The mixture A₆B in a two-dimensional trap, with Gaussian forces

Six bosons A of mass 2 and one particle B of mass 1 move in ℝ², each with p²/2m + ½mx² (ħ = ω = 1). A pair at distance r has V = exp(−r²/2.25) for AA and V = −0.5 exp(−r²/2.25) for AB. E is the ground-state energy.

Bounds, including those on the pairs' levels, are rounded outwards (lower ones down, upper ones up). The gap and percentages come from the printed numbers.

The total mass is 12 + 1 = 13. Post's identity makes H − 1 a sum of pair terms ½wp² + ½kr² + V, with k = mm′/13 and w = (m + m′)²/(13mm′). Bazley's projection certifies their levels.
pair | number | k | w | √(wk) | first order | level ≥
AA | 15 | 4/13 | 4/13 | 0.3077 | 0.3077 + 0.6923 | 0.8913
AB | 6 | 2/13 | 9/26 | 0.2308 | 0.2308 − 0.3000 | −0.0972
So E ≥ 1 + 15 × 0.8913 − 6 × 0.0972 = 13.7863.

The internal kinetic energy of A₆ can be reshared, since any normalized mix of pᵢ − P/N, pⱼ − P′/N′ and two species' relative momentum is conjugate to r, with P and P′ their total momenta. A share s from N bosons of total mass M gives like pairs w = 4s/M, and n unlike pairs √w = Σ√(s(N − 1)²/Mn) + √((M + M′)²/13MM′n). A gives 0.6 (was 12/13) to AA and 0.4 (was 1/13) to AB (0.21 s to optimize).
pair | w, rounded down | √(wk) | first order | level ≥
AA | 0.6 × 1/3 ≥ 0.20000 | 0.2481 | 0.2481 + 0.7362 | 0.8601
AB | [√(0.4 × 25/72) + √(13/72)]² ≥ 0.63615 | 0.3128 | 0.3128 − 0.2626 | 0.0252
Now E ≥ 1 + 15 × 0.8601 + 6 × 0.0252 = 14.0527.

From above take exp(−½Σar²), with a = 0.14 for AA and 0.22 for AB. A pair has ⟨r²⟩ = R and ⟨exp(−r²/2.25)⟩ = (1 + R/2.25)^(−1), where R is its resistance in a network of conductances a. Modes within A have stiffness 6 × 0.14 + 1 × 0.22 = 1.06. Energies are rounded up.
pair | R | (1/2)a(1/m + 1/m′) | (1/2)kR | ⟨V⟩ | all such pairs
AA | 2/1.06 ≈ 1.8868 | 0.0700 | 0.2903 | 0.5439 | 13.5630
AB | (5/6)/1.06 + 1/1.320 ≈ 1.544 | 0.1650 | 0.1188 | −0.2965 | −0.0762
With the centre of mass, E ≤ 14.4868.

So 14.0527 ≤ E ≤ 14.4868. The gap 0.4341 is 4.4% of the trial state's Σ|⟨V⟩| = 9.94, and resharing closed 38% of Post's. Gaussians of the unrounded widths overshoot the reshared levels by totals of 0.4065 for AA and 0.0189 for AB, leaving 0.0087 for the trial state's extra kinetic energy and rounding. Repulsion wins, as E is above the free 7.

Changing only AB gives:
V for AB | A's share to AB | Post | reshared | upper
0.5 exp(−r²/2.25) | 0.1 | 17.311 | 17.313 | 17.704
−0.25 exp(−r²/2.25) | 0.32 | 14.807 | 14.960 | 15.359
−exp(−r²/2.25) | 0.53 | 11.590 | 12.127 | 12.651